Casimir inequalities for a spin-(1, ½, 1, 1) Heisenberg strip with four sites and one triangle per cell

Each cell n ∈ ℤ has spins aₙ, bₙ, cₙ and dₙ of lengths 1, ½, 1 and 1 (ħ = 1), and

H = Σₙ [aₙ·bₙ + bₙ·cₙ + aₙ·cₙ + bₙ·dₙ + dₙ·bₙ₊₁].

Bound the ground-state energy per cell, e, in exact rationals by adding angular momenta.

Bounds and percentage ranges are rounded outwards (lower ends down, upper ends up), but a fraction's decimal after ≈ is rounded to the nearest. The gap and percentages come from the printed bounds.

Averaged over n, let x = ⟨aₙ·bₙ + bₙ·cₙ⟩/2, y = ⟨aₙ·cₙ⟩ and z = ⟨bₙ·dₙ + dₙ·bₙ₊₁⟩/2, so that e = 2x + y + 2z. A block here is two groups of spins, with one coupling inside each and one between them. The pairs in a group of total length A add up to [A(A + 1) − Σs(s + 1)]/2, and groups of lengths A ≥ B have a scalar product in [−B(A + 1), AB]. A block's lowest level, averaged over its images under the lattice's symmetries, is a linear inequality on the means, and a linear program combines these.

Single bonds give x ≥ −1, y ≥ −2 and z ≥ −1, so e ≥ −2 − 2 − 2 = −6.

Blocks of three spins:
- (a₁ + b₁ + c₁)² ≥ 3/4 (spin ½ or more) puts its three pairs' sum at or above (3/4 − 2×2 − 3/4)/2, so 2x + y ≥ −2 (the last optimum had −4).
- b₂·(d₁ + d₂) ≥ −½×(2 + 1), so z ≥ −3/4 (was −1).
Then e = (2x + y) + 2z ≥ −2 − 3/2 = −7/2 = −3.5. An optimal point is x = −1/2, y = −1, z = −3/4. Such blocks of four, five or six gain nothing in x, y and z alone.

All two-group blocks of up to six among seven consecutive spins (ordered a₁, b₁, c₁, d₁, a₂, …), with 12 unknowns, stay at −7/2.

From above, take products of blocks in which two groups at full length are coupled to their least total spin. The projection theorem gives the moments, and a bond between blocks has their product. Periods of 1 and 2 cells were searched.
- Single spins, repeated every cell: point a₁, d₁ up and b₁, c₁ down. Then x = (−1/2 + 1/2)/2 = 0, y = −1 and z = −1/2, so e ≤ −2.
- Pairs, repeated every cell: couple a₁ with c₁ to a singlet, so that ⟨a₁·c₁⟩ = −2; couple d₁ with b₁ to total spin ½, pointing up, so that ⟨b₁·d₁⟩ = −1, ⟨dᶻ₁⟩ = 2/3 and ⟨bᶻ₁⟩ = −1/6. Then x = 0, y = −2 and z = (−1 − 1/9)/2 = −5/9, so e ≤ −28/9 ≈ −3.1111.
- Up to five spins, repeated every two cells: couple a₁ with c₁ to a singlet, so that ⟨a₁·c₁⟩ = −2; likewise a₂ with c₂; couple d₁ + d₂ (spin 2) with b₁ + b₂ (spin 1) to total spin 1, pointing up, so that, for example, ⟨b₁·d₁⟩ = −3/4, ⟨dᶻ₁⟩ = 3/4 and ⟨bᶻ₁⟩ = −1/4. Then x = 0, y = −2 and z = (−3×3/4 − 3/16)/4 = −39/64, so e ≤ −103/32 ≈ −3.2188.

Numerically, weighted clusters of 9 spins certify e ≥ −3.477 (0.2 s for the best cluster tried), and a matrix-product state of bond dimension 32 certifies e ≤ −3.454 (1 s). The gap between the rational bounds −7/2 and −103/32 is 0.281, about 8.1% of |e| ≈ 3.454. By the numerical bounds, the rational lower bound's own error is 8 to 17% of that gap.

The matrix-product state has x = 0.000, y = −2.000 and z = −0.727 (uncertified). Its excess over −7/2, which includes its own error, is the sum of each inequality's slack times its multiplier:

inequality | slack | multiplier | product
2x + y ≥ −2 | 0.000 | 1 | 0.0000
z ≥ −3/4 | 0.023 | 2 | 0.0460

These products, from the rounded means, add up to 0.0460.